Which orbitals give the best lower bound from a few operators: one C–H σ bond and two lone pairs of N-methylformamide with its C1–N–C3–O dihedral at 60°

N-methylformamide (C₂H₅NO, SMILES CNC=O, with its heavy atoms numbered from the left), turned about its N–C3 bond so that the dihedral C1–N–C3–O is 60° (from 180°). Bond lengths in Å: C3–H9 1.11. We keep 6 electrons in 4 atom-centred combinations of RHF/6-31G* orbitals, and freeze the other 26. They are 1 = sp(C3→H9), 2 = s(H9), 3 = p(O), 4 = p(N).

Let a_p and b_p remove an up and a down electron from orbital p, and E_pq = a_p†a_q + b_p†b_q. Then H = Σ h_pq E_pq + ½ Σ (pq|rs) (E_pq E_rs − δ_qr E_ps) is defined by these rounded integrals, with h_pq = h_qp and (pq|rs) = (qp|rs) = (rs|pq). Any others are set to zero. That can drop small repulsion integrals. With that and the rounding, this H is only a model of the active space. Energies are in millihartree.
h11 = −2459, h22 = −1919, h33 = −2315, h44 = −2138, h12 = −414, h13 = −108, h14 = −70, h23 = 43, h24 = 16, h34 = −13
(11|11) = 842, (11|22) = 503, (11|33) = 363, (11|44) = 338, (22|22) = 797, (22|33) = 252, (22|44) = 249, (33|33) = 771, (33|44) = 243, (44|44) = 632
(12|12) = 15, (13|13) = 6, (14|14) = 5
(11|12) = 8, (11|13) = −23, (11|14) = −17, (11|34) = 2, (22|12) = 24, (22|13) = −13, (22|14) = −8, (22|23) = 10, (22|24) = 6, (33|12) = −10, (33|13) = 6, (33|14) = −3, (33|23) = 8, (33|24) = −5, (33|34) = −2, (44|12) = −5, (44|13) = −5, (44|14) = 6, (44|23) = −4, (44|24) = 5
(12|13) = −2

E₀ is the lowest energy of this finite-basis H for 6 electrons with total spin 0. ⟨H⟩ is linear in the moments γ_pq = ⟨E_pq⟩ and Γ(pq|rs) = ⟨E_pq E_rs⟩ − δ_qr γ_ps, the spin-free one- and two-electron reduced density matrices (RDMs). As H is real, we can take the state to be real, with γ_pq = γ_qp and Γ(pq|rs) = Γ(rs|pq) = Γ(qp|sr). Minimizing ⟨H⟩ over all values of the moments that meet a chosen set of necessary conditions is a semidefinite program, and gives a lower bound (the variational 2-RDM method, or bootstrap).

Our operators are the excitations E_pq, the triplet excitations M_pq = √6 b_p†a_q, the singlet pairs S_pq = b_q a_p + b_p a_q, the triplet pairs T_pq = √6 a_q a_p, the hole pairs S† and T†, and c_p = √2 a_p and c†. The square roots only clear fractions. Averaging a state over all directions of its spin leaves γ and Γ unchanged, so we always do so, for trial states too. Then γ and Γ determine the averages of our operators' products. Normal ordering gives
⟨M_pq†M_rs⟩ = 3δ_pr γ_qs − Γ(qp|rs) − 2Γ(qs|rp)
⟨S_pq†S_rs⟩ = Γ(pr|qs) + Γ(ps|qr)
⟨c_p†c_q⟩ = γ_pq
For holes, replace γ_pq by 2δ_pq − γ_pq, and add 2δ_pq w_rs + 2δ_rs w_pq − δ_ps w_rq − δ_rq w_ps to each Γ(pq|rs), where w = δ − γ.

The N-representability conditions that we impose are:
- Sum rules, two for the number of electrons and one for the total spin: Σ γ_pp = 6, Σ_r Γ(pq|rr) = 5γ_pq and Σ_r Γ(pr|rq) = −γ_pq.
- Box bounds: 0 ≤ γ_pp ≤ 2, 0 ≤ Γ(pp|qq) ≤ 4, and any other γ is within ±1 and Γ within ±2.
- ⟨A†A⟩ ≥ 0 for each single operator A above.
- The square O†O has ⟨O†O⟩ ≥ 0 for every real combination O of the operators in a chosen basis, so that their moment matrix ⟨A†B⟩ is positive semidefinite. It has a block for each type of operator, and the constant 1 counts as type E. Complete blocks give the P (S, T), Q (S†, T†) and G (E, M) conditions. With only two holes, Q alone would already be exact.

This H is small enough to diagonalize, so we do that first. To make a trial state, we take the main kets of the exact lowest state, and optimize and round their amplitudes. This trial state, which we don't normalize, gives an upper bound. In its kets, pq creates the singlet pair a_p†b_q† + a_q†b_p†, and pp creates a_p†b_p†.
ψ = 200|12 33 44⟩ + 186|11 33 44⟩ + 149|22 33 44⟩ − 49|11 23 44⟩ + 40|13 22 44⟩ − 26|11 24 33⟩ + 20|14 22 33⟩ + 7|11 22 44⟩ − 5|11 22 34⟩
Its energy is U ≈ −8777.310, and its correlation energy, counted from the determinant of its most occupied natural orbitals, is 14.0. The orbitals hold 1.13, 0.94, 1.94 and 1.99 electrons. By the gap we mean U minus the lower bound, and by a gain or loss a rise or fall of the lower bound. We also solve with complete blocks beforehand, and use that bound and E₀ to judge our progress and decide when to stop.

We start with an empty basis. The bound is then −9880.

A complete block is the same condition in any orbitals, but a few operators are not, and nor are the box bounds. We add up to 16 operators in these orbitals, and then start again in delocalized orbitals and localized orbitals that span the same space. To set that budget, we made a first run in each set of orbitals, not shown here. Each could go past 16 operators while its gap was still large, but had to stop once it had 28 or more. They added 17, 15 and 15 respectively. We took the smallest number, but at least 16. At each step we look for single operators or small groups that would rule out the current minimizer, and shortlist them, mainly by cheap estimates that use ψ. We try each candidate by solving again, and keep the one that raises the bound most per operator. Those that we show or work through are picked afterwards: the winner, and a sample that favours large gains and violations. Choices are made before rounding, and ties or very near ties are broken arbitrarily. Gains, losses and computed bounds follow from the rounded gaps, so a very small gain or loss shows as zero. Moments, matrix entries, weights and other diagnostics are each rounded from unrounded values, so they can disagree in the last digits, or show as zero when small. Numbers are computed in floating point unless they are called proved. Proved bounds are rounded outwards, and the windows between them come from the printed numbers, as do percentages. By the minimizer we mean the optimal moments, taken near their analytic centre if they aren't unique.

The dual solution is a certificate: it writes ⟨H⟩ as the bound plus nonnegative terms, such as weighted squares. A term's slack is its value in ψ, so the slacks add up to the gap and show where the bound, or ψ, falls short. In a tight certificate, an operator's square can therefore have a large weight only if the operator nearly annihilates ψ. A certificate's split into squares isn't unique, so squares that we quote in different places can come from different splits. In tables, O combines the new operators, and perhaps some already in the basis, so that its square has a negative average at the minimizer.

Step 1. The gap is 1103. We try 22 candidates, and show 6.
Terms with most slack, taking at most one from each block: 156(1 − γ13) has 122; 58(2 − Γ(11|13)) has 108; 46(2 − Γ(11|14)) has 89.
The off-diagonal moments that lower the minimizer's energy most, relative to ψ, are γ13 = 1 (0.22 in ψ; coefficient −216 in ⟨H⟩, counting every term with this moment), γ14 = 1 (0.11 in ψ; coefficient −140 in ⟨H⟩) and Γ(11|13) = 2 (0.14 in ψ; coefficient −46 in ⟨H⟩).
add | O | ⟨O†O⟩ | in ψ | gain
1, E31 | E31 − 0.6 | −0.84 | 0.17 | 180
E11, E13 | E11 − E13 | −4.0 | 1.9 | 116
M11, M31 | M31 + 0.8 M11 | −7.7 | 0.53 | 113
M33, M42, M43 | M33 + 0.9 M42 + 0.9 M43 | −30 | 0.3 | 83
S11†, S13† | S11† − S13† | −4.0 | 1.0 | 58
c1†, c3† | c3† + 0.6 c1† | −0.84 | 0.11 | 197
We keep c1† and c3†. To see why c3† and c1† go together, note that c3†|11 23 44⟩ = c1†|12 33 44⟩. These kets have amplitudes −49 and 200 in ψ, so they cancel in c3† + 0.24 c1†. Its square averages to 0.00035 in ψ, against 0.055 for c3† alone. The new certificate has c1† in the square of c3† + 0.35 c1†, with weight 380.

Step 2. The gap is 906. We try 22 candidates, and show 12.
(a) The minimizer has Γ(13|33) = −2 (0.22 in ψ; coefficient 12 in ⟨H⟩), γ11 = 1.11, γ13 = 0.31, γ33 = 1.89, Γ(11|33) = 2, Γ(13|31) = −1 and Γ(33|33) = 1.78. For O = S13† + S33†,
⟨O†O⟩ = [2 − γ11 − γ33 + Γ(11|33) + Γ(13|31)] + [4 − 4γ33 + 2Γ(33|33)] + 2[2Γ(13|33) − 2γ13] = 0.00 + 0.00 − 9.24 = −9.24, against 0.03 in ψ.
Adding S13† and S33† would constrain Γ(13|33), whose box-bound term has slack 49. They gain 62.
(b) The minimizer has Γ(24|33) = 2 (−0.24 in ψ; coefficient −10 in ⟨H⟩), Γ(23|34) = 2 (0.13 in ψ; coefficient 0 in ⟨H⟩), γ24 = −0.67 (−0.12 in ψ; coefficient 32 in ⟨H⟩), γ22 = 1, γ44 = 2, Γ(22|33) = 1.89, Γ(23|32) = −0.78, Γ(33|44) = 3.78 and Γ(34|43) = −1.89. For O = M32 + M34,
⟨O†O⟩ = [3γ22 − 2Γ(22|33) − Γ(23|32)] + [3γ44 − 2Γ(33|44) − Γ(34|43)] + 2[3γ24 − Γ(23|34) − 2Γ(24|33)] = 0.00 + 0.33 − 16.02 = −15.69, against 0.2 in ψ.
Adding M32 and M34 would constrain Γ(23|34) and Γ(24|33), whose box-bound terms have slack 26 + 14 = 40. They gain 40.
(c) The minimizer has γ34 = 1 (−0.03 in ψ; coefficient −26 in ⟨H⟩). For O = c4† + 0.9 c3†,
⟨O†O⟩ = [2 − γ44] + 0.81[2 − γ33] − 1.8γ34 = 0.00 + 0.09 − 1.80 = −1.71, against 0.11 in ψ.
Adding c4† would constrain γ14 and γ34, whose box-bound terms have slack 71 + 2 = 73. It gains 156.
Gains from other candidates: E11 and E12 → 47; E11 and E14 → 88; M11 and M41 → 91; M21 and M22 → 53; M31 and M33 → 57; M33, M42 and M43 → 83; M41 and M44 → 36; S11† and S14† → 46; c2† → 58.
We keep c4†, which puts an electron into p(N). Note that c4†|11 24 33⟩ = c1†|12 33 44⟩. These kets have amplitudes −26 and 200 in ψ, so they cancel in c4† + 0.13 c1†. Its square averages to 0.00010 in ψ, against 0.015 for c4† alone. The new certificate has c4† in the square of c4† + 0.21 c1† + 0.03 c3†, with weight 408, and its cross terms with c4† supply all of the coefficient −26 of γ34 in ⟨H⟩.

Step 3. The gap is 750. We try 22 candidates, and show 9.
Terms with most slack: 36(2 − Γ(11|13)) has 67; the square of S22† with weight 58 has 55.
Off the diagonal, the energy is lowered most by Γ(11|13) = 2 (0.14 in ψ; coefficient −46 in ⟨H⟩), Γ(12|22) = −1 (0.44 in ψ; coefficient 48 in ⟨H⟩), Γ(11|14) = 2 (0.07 in ψ; coefficient −34 in ⟨H⟩) and γ23 = −1 (−0.24 in ψ; coefficient 86 in ⟨H⟩).
add | O | ⟨O†O⟩ | in ψ | gain
E11, E12 | E11 − 0.9 E12 | −2.6 | 0.16 | 46
E21, E31 | E31 − 0.7 E21 | −1.8 | 0.37 | 43
M11, M31 | M31 + 0.8 M11 | −7.6 | 0.53 | 61
M32, M34 | M32 + M34 | −16 | 0.2 | 40
M33, M42, M43 | M33 + M42 + M43 | −34 | 0.4 | 79
S11†, S14† | S11† − S14† | −7.3 | 0.78 | 51
S13†, S33† | S13† + S33† | −9.2 | 0.03 | 63
S14†, S44† | S14† + S44† | −8.7 | 0.01 | 52
c2† | c3† − 0.6 c2† | −0.74 | 0.15 | 75
We keep c2†, which puts an electron into s(H9). The operator c2† + 1.1 c1† puts an electron into the bonding combination of s(H9) and sp(C3→H9), φ2 + 1.1φ1 (where φ_p is orbital p), which already holds 1.98 electrons. So its square averages to only 0.034 in ψ, against 1.1 for c2† alone. The new certificate has c2† in the square of c1† + c2† − 0.12 c3† − 0.04 c4†, with weight 295, and its cross terms with c2† supply −588 of the coefficient −828 of γ12 in ⟨H⟩.

Steps 4 to 11, showing only what we keep:
step | gap | add | O | ⟨O†O⟩ | in ψ | gain
4 | 675 | M11, M21, M31 | M11 + M21 + M31 | −27 | 0.1 | 137
5 | 538 | M12 | M12 + M31 | −12 | 0.5 | 117
6 | 421 | M41 | M41 + 0.8 M11 | −8.1 | 0.77 | 71
7 | 350 | M33, M42, M43 | M42 + M43 + 0.9 M33 | −35 | 0.3 | 244
8 | 106.0 | M22 | M42 − 0.9 M22 | −9.1 | 1.1 | 33.3
9 | 72.7 | M32 | M32 + M33 | −10 | 0.2 | 34.0
10 | 38.7 | M13 | M31 − 0.8 M13 | −7.9 | 1.8 | 24.5
11 | 14.22 | M14 | M41 − 0.8 M14 | −7.9 | 1.7 | 12.02

With 16 operators added, the bound is −8779.511 and the gap is 2.201.

The sum-of-squares certificate for the conditions that we chose, rounded to rational numbers and verified in exact arithmetic, proves E₀ ≥ −8779.512. These are some of its main squares:
weight | operator | slack
182 | M12 + 0.44 M22 − 0.3 M11 + 0.14 M32 + … | 0.11
157 | M21 + 0.46 M11 − 0.42 M22 − 0.15 M31 + … | 1.03
128 | c3† + 0.52 c1† + 0.38 c4† + 0.18 c2† | 0.29
The operator M12 + 0.9 M22 puts an electron into the bonding combination of sp(C3→H9) and s(H9), φ1 + 0.9φ2, which already holds 1.98 electrons. So its square averages to only 0.040 in ψ, against 1.0 for M12 alone.

With the trial state, we have proved −8779.512 ≤ E₀ ≤ −8777.310, a window of 2.202, or 16% of ψ's correlation energy. Our earlier diagonalization gave E₀ ≈ −8777.373, so the lower bound is off by 2.139 and the upper by 0.063.

Now take delocalized orbitals. In terms of the first set of orbitals χ, they are:
1 = sp(C3→H9) + s(H9) + p(O) ≈ 0.74χ1 + 0.58χ2 + 0.28χ3 + 0.19χ4
2 = s(H9) − p(O) ≈ 0.13χ1 + 0.34χ2 − 0.90χ3 − 0.22χ4
3 = p(N) ≈ −0.06χ1 − 0.11χ2 − 0.28χ3 + 0.95χ4
4 = sp(C3→H9) − s(H9) ≈ 0.66χ1 − 0.73χ2 − 0.16χ3 − 0.09χ4
The integrals are rounded afresh, so E₀ may change a little:
h11 = −2657, h22 = −2304, h33 = −2144, h44 = −1725, h12 = −15, h13 = 32, h14 = −205, h23 = −31, h24 = −59, h34 = 8
(11|11) = 614, (11|22) = 383, (11|33) = 314, (11|44) = 598, (22|22) = 602, (22|33) = 300, (22|44) = 365, (33|33) = 565, (33|44) = 303, (44|44) = 631
(12|12) = 82, (13|13) = 29, (14|14) = 134, (23|23) = 51, (24|24) = 40, (34|34) = 9
(11|12) = 98, (11|13) = −42, (11|14) = 44, (11|23) = −5, (11|24) = −19, (11|34) = 5, (22|12) = −84, (22|13) = −46, (22|14) = 21, (22|23) = 98, (22|24) = 59, (22|34) = 19, (33|12) = −12, (33|13) = 63, (33|14) = 36, (33|23) = −61, (33|24) = 18, (33|34) = −31, (44|12) = 103, (44|13) = −41, (44|14) = 21, (44|23) = −9, (44|24) = −36, (44|34) = 10
(12|13) = −4, (12|14) = −14, (12|23) = −38, (12|24) = −38, (13|14) = 4, (13|23) = −26, (13|34) = −9, (14|24) = 48, (14|34) = −18, (23|24) = 21, (23|34) = 13, (24|34) = −5

As before, we first diagonalize H, solve with complete blocks, and make a trial state:
ψ = 500|11 22 33⟩ − 36|22 33 44⟩ + 16|12 33 44⟩ − 12|11 33 44⟩ − 6|13 22 44⟩ − 2|11 22 44⟩ − 2|11 23 44⟩
Its energy is U ≈ −8779.108, and its correlation energy, counted from its first ket, is 14.1. The orbitals hold 1.99, 2.00, 2.00 and 0.02 electrons, each rounded separately.

With the same starting basis, the bound is −14620.

Step 1. The gap is 5841. We try 22 candidates, and show 12.
Terms with most slack: 210(2 + Γ(13|33)) has 420; 209(2 − Γ(12|22)) has 419; 196(2 + Γ(22|23)) has 391.
(a) The minimizer has Γ(11|14) = −2 (0.00 in ψ; coefficient 88 in ⟨H⟩) and Γ(12|14) = 2 (0.00 in ψ; coefficient −28 in ⟨H⟩). For A = M11, B = M14 and C = M21,
⟨A†A⟩ = 3γ11 − 3Γ(11|11) = 0
⟨A†B⟩ = 3γ14 − 3Γ(11|14) = 8, ⟨B†B⟩ = 3γ44 − 2Γ(11|44) − Γ(14|41) = 0
⟨A†C⟩ = −3Γ(11|12) = 6, ⟨B†C⟩ = −3Γ(12|14) = −6, ⟨C†C⟩ = 3γ11 − 2Γ(11|22) − Γ(12|21) = 0
So O = A − B − 0.9C has ⟨O†O⟩ = −38, against less than 0.1 in ψ.
Adding M11, M14 and M21 would constrain Γ(11|12), Γ(11|14) and Γ(12|14), whose box-bound terms have slack 310 + 92 + 56 = 458. They gain 666.
(b) The minimizer has Γ(22|23) = −2 (0.00 in ψ; coefficient 196 in ⟨H⟩) and Γ(12|22) = 2 (0.00 in ψ; coefficient −168 in ⟨H⟩). For A = S22†, B = S23†, C = S12† and D = S24†,
⟨A†A⟩ = 4 − 4γ22 + 2Γ(22|22) = 0
⟨A†B⟩ = −2γ23 + 2Γ(22|23) = −5.60, ⟨B†B⟩ = 2 − γ22 − γ33 + Γ(22|33) + Γ(23|32) = 0
⟨A†C⟩ = −2γ12 + 2Γ(12|22) = 4, ⟨B†C⟩ = −γ13 + Γ(12|23) + Γ(13|22) = 3.33, ⟨C†C⟩ = 2 − γ11 − γ22 + Γ(11|22) + Γ(12|21) = 0
⟨A†D⟩ = −2γ24 + 2Γ(22|24) = −4, ⟨B†D⟩ = −γ34 + Γ(22|34) + Γ(23|42) = −3.33, ⟨C†D⟩ = −γ14 + Γ(12|24) + Γ(14|22) = 3.33, ⟨D†D⟩ = 2 − γ22 − γ44 + Γ(22|44) + Γ(24|42) = 0
So O = A + 0.9B − 0.8C + 0.8D has ⟨O†O⟩ = −37, against less than 0.1 in ψ.
Adding S12†, S22†, S23† and S24† would constrain Γ(12|22), Γ(22|23), Γ(22|24), Γ(13|22) and 5 more, whose box-bound terms have slack 419 + 391 + 200 + 134 + 305 = 1449. They gain 1874.
Gains from other candidates: M11 and M14 → 105; M11, M14 and M24 → 898; M21 and M22 → 723; M21 and M44 → 444; M31 and M32 → 246; M33 and M34 → 194; S14 and S24 → 592; S12† and S22† → 723; S12†, S22† and S23† → 1320; S14† and S24† → 552.
We keep S12†, S22†, S23† and S24†. The operator S12† − 2 S22† puts an electron into the combination of orbitals φ1 − 2φ2, which already holds 2.00 electrons. So its square averages to only 0.0010 in ψ, against 0.0041 for S12† alone. The new certificate has S12† in the square of S12† − 0.68 S22† − 0.18 S24† − 0.15 S23†, with weight 134, and its cross terms with S12† supply −40 of the coefficient −76 of Γ(12|23) in ⟨H⟩.

Step 2. The gap is 3967. We try 22 candidates, and show 6.
Off the diagonal, the energy is lowered most by Γ(12|44) = −2 (−0.01 in ψ; coefficient 206 in ⟨H⟩), Γ(11|12) = −2 (0.00 in ψ; coefficient 196 in ⟨H⟩), Γ(13|33) = −2 (0.00 in ψ; coefficient 126 in ⟨H⟩) and Γ(14|14) = −2 (−0.14 in ψ; coefficient 134 in ⟨H⟩).
add | O | ⟨O†O⟩ | in ψ | gain
M21, M31, M33 | M31 − M33 − 0.9 M21 | −38 | <0.1 | 1073
M21, M33 | M21 + M33 | −12 | <0.1 | 447
S11† | S11† + S22† | −8.0 | 0.04 | 241
S13† | S13† − S23† | −9.0 | <0.01 | 707
S13†, S33†, S34† | S33† + 0.7 S13† − 0.7 S34† | −16 | <0.1 | 2313
S33† | S23† − S33† | −10 | <0.1 | 487
We keep S13†, S33† and S34†. The operator S13† − 2 S23† puts an electron into the combination of orbitals φ1 − 2φ2, which already holds 2.00 electrons. So its square averages to only 0.000063 in ψ, against 0.00057 for S13† alone. The new certificate has S13† in the square of S13† − 0.59 S23† + 0.43 S33† − 0.15 S22† + …, with weight 126, and its cross terms with S13† supply all of the coefficient −76 of Γ(12|32) in ⟨H⟩.

Steps 3 to 8, showing only what we keep:
step | gap | add | O | ⟨O†O⟩ | in ψ | gain
3 | 1654 | S11† | S11† + S22† | −8.0 | 0.04 | 394
4 | 1260 | S44† | S11† + S12† + S44† | −12 | 3.2 | 637
5 | 623 | S14† | S14† − S33† | −8.0 | <0.01 | 280
6 | 343 | T12†, T14†, T24† | T12† − T14† − T24† | −24 | 0 | 259
7 | 83.9 | T23† | T23† − T24† | −8.0 | 0 | 71.9
8 | 12.00 | T13† | T12† + T13† | −8.0 | 0 | 11.99

With 15 operators added, the bound is −8779.116 and the gap is 0.008. We stop here, because little is left to gain in this way.

The sum-of-squares certificate for the conditions that we chose, rounded to rational numbers and verified in exact arithmetic, proves E₀ ≥ −8779.117. These are some of its main squares:
weight | operator | slack
929 | S23† − 0.11 S13† + 0.06 S22† + 0.04 S34† + … | 0.002
917 | S12† − 0.13 S22† − 0.03 S11† + 0.03 S44† + … | 0.0002
874 | S13† + 0.07 S33† + … | 0.001
Since S23† puts an electron into the nearly full p(N), it nearly annihilates ψ, and its square averages to only 0.0001 there.

With the trial state, we have proved −8779.117 ≤ E₀ ≤ −8779.108, a window of 0.009, or 0.064% of ψ's correlation energy. Our earlier diagonalization gave E₀ ≈ −8779.1167, so the lower bound is off by 0.0003 and the upper by 0.0087.

Now take localized orbitals. In terms of the first set of orbitals χ, they are:
1 = σ(C3–H9) ≈ 0.74χ1 + 0.67χ2
2 = p(O) ≈ 0.11χ1 − 0.12χ2 + 0.99χ3
3 = p(N) ≈ 0.06χ1 − 0.07χ2 + χ4
4 = σ*(C3–H9) ≈ 0.66χ1 − 0.73χ2 − 0.16χ3 − 0.09χ4
The integrals are rounded afresh, so E₀ may change a little:
h11 = −2629, h22 = −2333, h33 = −2144, h44 = −1725, h12 = −86, h13 = −60, h14 = −212, h23 = −24, h24 = −4, h34 = −18
(11|11) = 710, (11|22) = 307, (11|33) = 294, (11|44) = 642, (22|22) = 747, (22|33) = 245, (22|44) = 327, (33|33) = 627, (33|44) = 297, (44|44) = 631
(12|12) = 5, (13|13) = 4, (14|14) = 156, (24|24) = 21, (34|34) = 7
(11|12) = −12, (11|13) = −8, (11|14) = 19, (11|23) = 3, (11|24) = 39, (11|34) = 21, (22|12) = 22, (22|14) = 52, (22|23) = −4, (22|24) = −72, (22|34) = 9, (33|13) = 13, (33|14) = 43, (33|24) = 8, (33|34) = −30, (44|12) = −9, (44|13) = −7, (44|14) = 7, (44|23) = 3, (44|24) = 36, (44|34) = 21
(12|14) = 18, (12|24) = −3, (13|14) = 9, (14|24) = −8, (14|34) = −5, (23|24) = 2, (24|34) = 2

As before, we first diagonalize H, solve with complete blocks, and make a trial state:
ψ = 200|11 22 33⟩ − 18|22 33 44⟩ − 2|11 33 44⟩ − 2|12 33 44⟩ − |13 22 44⟩
Its energy is U ≈ −8776.113, and its correlation energy, counted from its first ket, is 14.1. The orbitals hold 1.98, 2.00, 2.00 and 0.02 electrons.

With the same starting basis, the bound is −11174.

Steps 1 to 6, showing only what we keep:
step | gap | add | O | ⟨O†O⟩ | in ψ | gain
1 | 2398 | M21, M22, M24 | M22 − 0.9 M21 + 0.9 M24 | −40 | <0.1 | 717
2 | 1681 | M31, M33, M34 | M31 − M33 − M34 | −50 | <0.1 | 542
3 | 1139 | M11, M14, M41, M44 | M24 − 0.9 M11 + 0.9 M44 + 0.6 M14 + 0.6 M41 | −51 | 2.5 | 804
4 | 335 | M32 | M24 − M32 | −12 | <0.1 | 177
5 | 157.6 | M42 | M21 − M24 + M42 | −18 | 5.8 | 77.5
6 | 80.1 | M12 | M12 − M21 | −12 | 0.1 | 56.9

Step 7. The gap is 23.15. We try 22 candidates, and show 6.
Terms with most slack: 7.0(2 + Γ(34|34)) has 14; 4.0(2 + Γ(13|13)) has 8.
Off the diagonal, the energy is lowered most by Γ(34|34) = −2 (0.00 in ψ; coefficient 7 in ⟨H⟩), Γ(13|13) = −2 (0.00 in ψ; coefficient 4 in ⟨H⟩) and Γ(14|22) = −0.05 (0.00 in ψ; coefficient 104 in ⟨H⟩).
add | O | ⟨O†O⟩ | in ψ | gain
E34, E43 | E34 + 0.6 E43 | −1.7 | 0.71 | 13.47
M13 | M13 − M31 | −12 | <0.1 | 8.83
M43 | M34 − 0.6 M43 | −5.1 | 2.1 | 14.09
S33, S44 | S44 + 0.6 S33 | −3.3 | 1.5 | 12.67
S11†, S33†, S44† | S33† + 0.8 S11† + 0.5 S44† | −10 | 0.7 | 21.91
S33†, S44† | S33† + 0.6 S44† | −3.4 | 1.4 | 13.75
We keep M43, which moves an electron from p(N) to σ*(C3–H9) and flips its spin.

Step 8. The gap is 9.06. We try 22 candidates, and show 6.
Terms with most slack: 4.0(2 + Γ(13|13)) has 8.0.
Off the diagonal, the energy is lowered most by Γ(13|13) = −2 (0.00 in ψ; coefficient 4 in ⟨H⟩), Γ(14|22) = −0.04 (0.00 in ψ; coefficient 104 in ⟨H⟩), Γ(11|34) = −0.09 (0.00 in ψ; coefficient 42 in ⟨H⟩) and Γ(14|33) = −0.04 (0.00 in ψ; coefficient 86 in ⟨H⟩).
add | O | ⟨O†O⟩ | in ψ | gain
E13, E31 | E13 + E31 | −4.0 | 0.02 | 7.98
M13 | M13 − M31 | −12 | <0.1 | 8.84
M23 | M23 + M24 | −0.27 | 0.002 | 0.85
S11†, S33† | S11† + S33† | −8.0 | 0.03 | 7.99
T13†, T14† | T13† + T14† | −0.28 | 0 | 0.84
T23†, T24† | T23† − T24† | −0.28 | 0 | 0.84
We keep M13, which moves an electron from p(N) to σ(C3–H9) and flips its spin. Since M13 puts an electron into the nearly full σ(C3–H9), it nearly annihilates ψ, and its square averages to only 0.049 there. The new certificate has M13 in the square of M14 + 0.3 M11 + 0.2 M21 + 0.11 M31 − 0.03 M13 + …, with weight 225, and its cross terms with M13 supply all of the coefficient 4 of Γ(13|13) in ⟨H⟩.

With 15 operators added, the bound is −8776.332 and the gap is 0.219. We stop here, because little is left to gain in this way.

The sum-of-squares certificate for the conditions that we chose, rounded to rational numbers and verified in exact arithmetic, proves E₀ ≥ −8776.332. These are some of its main squares:
weight | operator | slack
298 | M14 − 0.09 M41 + 0.08 M24 − 0.07 M33 + … | 0.014
240 | M24 + 0.16 M22 + … | 0.050
172 | M34 + 0.11 M33 + 0.06 M32 + 0.05 M31 + … | 0.056

With the trial state, we have proved −8776.332 ≤ E₀ ≤ −8776.112, a window of 0.220, or 1.6% of ψ's correlation energy. Our earlier diagonalization gave E₀ ≈ −8776.165, so the lower bound is off by 0.167 and the upper by 0.053.

Each set of orbitals has its own trial state, and complete blocks would leave them gaps of 0.063, 0.008 and 0.053. So to compare them, we give how far each gap is above that:
operators added, at most | atom-centred orbitals | delocalized orbitals | localized orbitals
0 | 1103 | 5841 | 2398
3 | 750 | 5841 | 1681
6 | 675 | 3967 | 1139
10 | 350 | 343 | 335
13 | 72.6 | 83.9 | 23.10
16 | 2.138 | 0.000 | 0.166
The search in delocalized orbitals stopped at 15 operators, so its column can't improve beyond that. The search in localized orbitals stopped at 15 operators, so its column can't improve beyond that.